Temple and Schur bounds for Fe₄ as a sulfide-bridged cubane

All 4 sites are Fe²⁺ (s = 2). H = Σ J Sᵢ·Sⱼ over 6 bonds (model values, cm⁻¹):
J = 150 on 1–4, 2–3, 2–4
J = 130 on 1–2, 1–3
J = 120 on 3–4
Bound E(S), the lowest energy of total spin S, and find the ground state's spin.

Bounds are rounded outwards (lower ones down, upper ones up), and the squared elements w and the terms of Schur's sum are rounded up. Errors and differences come from the printed numbers.

With S(…) summing spins, H is H₀ = 130 S₁·S₂ + 120 S₃·S₄ + 150 S(1,2)·S(3,4) plus V = −20 S₁·S₃. If S(1,2) and S(3,4) have spins a and b, H₀ has Kambe's levels ε = −10 a(a+1) − 15 b(b+1) + 75 S(S+1) − 1500. Also −20 S₁·S₃ ≥ −20×2×2 = −80.

By Weyl, a sector's nth level is at least its nth ε − 80; ρ is this bound for n = 2. Its first Kambe state has ⟨H⟩ = η ≥ E, where each bond of V adds J × projection factors × the dot product of the groups it joins. V's squared elements w to other states follow from 6j symbols, and only nonzero ones are listed. Temple gives E ≥ η − Σw/(ρ − η) if η < ρ. The Schur complement gives E ≥ L if L < ρ and Σ w/(ε − 80 − L) ≤ η − L.

S = 0, 5 multiplets: (a, b) = (4, 4) at ε = −2000, (3, 3) at −1800, (2, 2) at −1650, (1, 1) at −1550, …
  η = −2000 − 20×(1/2)×(1/2)×(−20) = −1900, and ρ = −1880.
  To (3, 3) at −1800: w = 20²×9/7 < 514.3
  Temple: E ≥ −1900 − 514.3/20 ≥ −1925.72.
  Schur: L = −1914.79 works, as 514.3/34.79 ≤ 14.783 ≤ 14.79.

S = 1, 12 multiplets: (a, b) = (4, 4) at ε = −1850, (3, 4) at −1770, (4, 3) at −1730, (3, 3) at −1650, …
  η = −1850 − 20×(1/2)×(1/2)×(−19) = −1755, and ρ = −1850.
  To (3, 4) at −1770: w = 20²×5/16 = 125
  To (4, 3) at −1730: w = 20²×5/16 = 125
  To (3, 3) at −1650: w = 20²×135/112 < 482.2
  Temple fails, as η ≥ ρ.
  Schur: L = −1851.4 works, as 125/1.4 + 125/41.4 + 482.2/121.4 ≤ 89.286 + 3.02 + 3.972 = 96.278 ≤ 96.4.

Diagonalization certifies −1903.2699 ≤ E(0) ≤ −1903.2698. Errors from that upper end, relative to η − E ≈ −1900 + 1903.2698 = 3.2698, with Schur and Ritz keeping the lowest Kambe states exactly:
  Weyl: ≥ −2080 (5405%)
  Temple: ≥ −1925.72 (687%)
  1 state: ≥ −1914.79 (352%), ≤ −1900 (100%)
  2 states: ≥ −1903.343 (2.2%), ≤ −1903.15 (3.7%)
  3 states: ≥ −1903.2709 (0.034%), ≤ −1903.2662 (0.11%)
Second-order perturbation theory, −1900 − 514.3/200 ≈ −1902.57, is too high by 21% of η − E.

For other spins Weyl gives E(2) ≥ −1630 from (4, 4), E(3) ≥ −1180 from (4, 4), E(4) ≥ −580 from (4, 4), and no less for the rest. So S = 0 is lowest, by between −1851.4 + 1903.2698 = 51.8698 and −1755 + 1903.2699 = 148.2699 cm⁻¹.